Quantum bond vibrations in pentalene, C₈H₆

In a Su–Schrieffer–Heeger model without Coulomb terms, 8 π electrons in all, each of spin ½, move on 8 carbon atoms, bonded along 1–2–3–4–5–6–7–8–1, 3–7. The one-electron matrix h has −t on each of the 9 bonds, and each t is the coordinate of its own untruncated oscillator, with the potential (t − 1)²/κ and the quantum ω. In units of an unstrained bond's hopping, κ = 0.4 and ω = 0.1. Enclose the ground energy E, counted from the free oscillators' zero-point energy.

Bounds are rounded outwards (lower ones down, upper ones up), and both terms of a bond's energy are rounded so as to lower it. The tables' gaps come from the printed numbers.

At t = 1, det(x + h) = x(x − 1)(x + 2)(x² − 2)(x³ − x² − 4x + 2). The occupied Hückel levels are −2.343, −1.414, −1.000, −0.471, which give −10.456. A Lewis structure that doubles 1–8, 2–3, 4–5, 6–7, at t = 1.4, gives E ≤ −4·2.4 = −9.6.

At any geometry the electrons' energy is at least −tr|X|, with X = h − μ, and tr|X| ≤ tr(A + XA⁻¹X)/2 for every matrix A > 0. That is quadratic in the t's, so H lies above a set of softened harmonic oscillators. For μ = 0 and a diagonal A, each atom adds −A/2. A bond gains −ct², with c the mean of 1/A on its two atoms, and its ground energy is −c/(1 − κc) + (ω/2)(√(1 − κc) − 1).
A = 1.9, as in McClelland's bound, gives E ≥ −8·0.95 − 9(0.6667 + 0.0056) = −13.6507. Better, take A = 1.8 on the six atoms with two bonds and 2.2 on the two atoms with three bonds:
four bonds of type 2–2: c = 5/9, 1 − κc = 7/9, energy −0.7143 − 0.006
four bonds of type 2–3: c = 50/99, 1 − κc = 79/99, energy −0.633 − 0.0054
one bond of type 3–3: c = 5/11, 1 − κc = 9/11, energy −0.5556 − 0.0048
So E ≥ −(6·1.8 + 2·2.2)/2 − 4·0.7203 − 4·0.6384 − 1·0.5604 = −13.5952.

From above, relaxing the bonds to t = 1 + κp, with p the bond order, moves the levels to −2.87, −1.78, −1.21, −0.60, at an elastic cost of 1.230. From the unrounded levels, that determinant gives E ≤ −11.684, and mixing in states with one phonon and one electron–hole pair gives E ≤ −11.715 (30 ms). The unrounded levels' HOMO–LUMO gap goes from 0.471 to 0.598. The tables give upper minus lower bound relative to the upper bound's gain over Hückel, here 1.259. The choice A = |X|, with μ at the Fermi level, makes the inequality exact at one geometry. At the relaxed one its diagonal is 1.60, 1.51, 1.85, 1.51, 1.60, 1.51, 1.85, 1.51. The first two rows are worked above, and each later bound is a separate certificate with a full matrix A.
A | E ≥ | gap
a number | −13.6507 | 154%
by number of bonds | −13.5952 | 149%
|X| with every t ≈ 1.23 | −11.839 | 9.8%
|X| at the relaxed geometry | −11.823 | 8.6%
optimized (20 ms) | −11.813 | 7.8%

At the relaxed geometry the comparison potential touches the true one and is convex, so for classical nuclei that geometry is the global minimum (to 10⁻⁶ in energy). The optimized A leaves frequencies of 0.55, 0.60, 0.63, 0.71, 0.73, 0.80, 0.84, 0.85, 0.90 times ω. Against the determinant it loses 0.129, 6.1% of that in the potential's minimum and 93.9% in zero-point energy, while the phonon admixture gains 0.031. Uncertified:
bonds | Hückel p | relaxed t | mean t in the lower bound
1–2, 1–8, 4–5, 5–6 | 0.65 | 1.26 | 1.26
2–3, 3–4, 6–7, 7–8 | 0.52 | 1.21 | 1.21
3–7 | 0.53 | 1.22 | 1.20

one change | range of relaxed t | E ≥, relaxed A | E ≥, optimized A | E ≤ | gap
ω = 0.03 | as above | −11.727 | −11.725 | −11.694 | 2.5%
ω = 0.3 | as above | −12.100 | −12.034 | −11.762 | 21%
ω = 0.5 | as above | −12.376 | −12.229 | −11.799 | 32%
ω = 1 | as above | −13.068 | −12.656 | −11.866 | 56%
κ = 0.1 | 1.05 to 1.07 | −10.798 | −10.797 | −10.771 | 8.3%
κ = 0.2 | 1.10 to 1.13 | −11.139 | −11.137 | −11.087 | 7.9%
κ = 0.3 | 1.16 to 1.20 | −11.481 | −11.475 | −11.401 | 7.8%
κ = 1.2 | 1.32 to 2.08 | unstable | −14.591 | −14.359 | 5.9%
κ = 1.5 | 1.37 to 2.38 | unstable | −15.687 | −15.432 | 5.1%